Borromean windows of AABB and its parts, in barrier-ringed wells

Particles move in the three-dimensional continuum at zero total momentum, with H = Σkᵢpᵢ² + gΣxᵢⱼ v(rᵢⱼ), p = −i∇ and v(r) = −exp(−r²) + 0.1 exp(−(r/2)²). Here k = ħ²/2m is 1 for A and 1 for B, and x is 0.5 for AA, 1 for AB and 0 for BB. Like particles are bosons. For AAB, ABB and AABB, numbered as written, bound the critical g above which H has negative spectrum. Which can be bound while none of their parts is?

Bounds are rounded outwards (lower ones down, upper ones up), which can only narrow a proved window. The table's ratios come from the printed bounds, and are also rounded outwards.

Counting nodes at zero energy shows that p² + gv first binds at g₀ ∈ [3.879, 3.8791]. So a pair binds at g₀(kᵢ + kⱼ)/x, which is in [15.516, 15.517] for AA and [7.758, 7.759] for AB.
If the kinetic energy T is at least Σaᵢⱼpᵢⱼ², with each pᵢⱼ conjugate to rᵢⱼ, then H ≥ 0 for g ≤ g₀ min(a/x). The naive shares (kᵢ + kⱼ)/(number of bodies − 1) drop each pair's overall motion, and Hall and Post's (kᵢ + kⱼ)(mᵢ + mⱼ)/Σm do not. Better still, take a simplex with squared edges Dᵢⱼ, put (Dⱼₗ − Dᵢₗ)/2Dᵢⱼ of each spectator's pₗ into pᵢⱼ, match T whenever pᵢ = −pⱼ and the rest vanish, and tune D until a is nearly proportional to x. Shares and their equations are exact rationals, used unrounded, and decimals of a/x are rounded down. In the other direction, a trial state has negative energy above g = ⟨T⟩/⟨−Σxv⟩.

AAB. For AA and AB, the naive a/x = (2, 1) gives 3.879, and Hall and Post's (8/3, 4/3) gives 5.172. Edges D₁₂ = 26 and D₁₃ = 21 give p₁₂ = (p₁ − p₂)/2 and p₁₃ = (p₁ − p₃)/2 − (5/42)p₂. Matching needs
a₁₂ + (338/441) a₁₃ = 2
(1/4) a₁₂ + (505/441) a₁₃ = 2
so T = (668/841) p₁₂² + (1323/841) (p₁₃² + p₂₃²). Now a/x ≥ (1.588, 1.573), and nothing binds up to 6.101. A Gaussian with ⟨r²⟩ ≈ (2.35, 1.92) has ⟨T⟩ ≤ 4.441 and ⟨Σxv⟩ ≤ −0.5393, so its energy is negative from g = 8.235.

ABB. For AB, the naive a/x = 1 gives 3.879, and Hall and Post's 4/3 gives 5.172. Edges D₁₂ = 26 and D₂₃ = 38 give p₁₂ = (p₁ − p₂)/2 + (3/13)p₃ and p₂₃ = (p₂ − p₃)/2. Matching needs
(725/676) a₁₂ + (1/4) a₂₃ = 2
(361/338) a₁₂ + a₂₃ = 2
so T = (676/363) (p₁₂² + p₁₃²) + (4/363) p₂₃². Now a/x ≥ 1.862, and nothing binds up to 7.222. A Gaussian with ⟨r²⟩ ≈ (1.99, 2.91) has ⟨T⟩ ≤ 4.220 and ⟨Σxv⟩ ≤ −0.4333, so its energy is negative from g = 9.740.

AABB. For AA and AB, the naive a/x = (4/3, 2/3) gives 2.586, and Hall and Post's (2, 1) gives 3.879. Edges D₁₂ = 65, D₁₃ = 64 and D₃₄ = 79 give p₁₂ = (p₁ − p₂)/2, p₁₃ = (p₁ − p₃)/2 − (1/128)p₂ + (15/128)p₄ and p₃₄ = (p₃ − p₄)/2. Matching needs
a₁₂ + 1.0315 a₁₃ ≈ 2
(1/4) a₁₂ + 1.4044 a₁₃ + (1/4) a₃₄ ≈ 2
1.5237 a₁₃ + a₃₄ ≈ 2
so T ≈ 0.6527 p₁₂² + 1.306 (p₁₃² + p₁₄² + p₂₃² + p₂₄²) + 0.009885 p₃₄². Now a/x ≥ (1.305, 64/49), and nothing binds up to 5.062. A Gaussian with ⟨r²⟩ ≈ (2.01, 1.99, 2.46) has ⟨T⟩ ≤ 6.654 and ⟨Σxv⟩ ≤ −0.9750, so its energy is negative from g = 6.825.

Sums of correlated Gaussians (their number and time in brackets) give upper bounds. The last column is the critical g relative to the g at which one of the cluster's pairs first binds, so it is at most 1.
cluster | critical g ≥ | ≤, small basis | ≤, large basis | ratio
AAB | 6.101 | 7.029 (8, 0.1 s) | 7.012 (32, 1.2 s) | [0.786, 0.904]
ABB | 7.222 | 7.731 (8, 0.1 s) | 7.683 (32, 1.1 s) | [0.930, 0.991]
AABB | 5.062 | 6.064 (10, 0.3 s) | 6.056 (48, 8.8 s) | [0.652, 0.781]
AAB is bound with no bound part for 7.012 < g ≤ 7.758. ABB is bound with no bound part for 7.683 < g ≤ 7.758. AABB is bound with no bound part for 6.056 < g ≤ 6.101.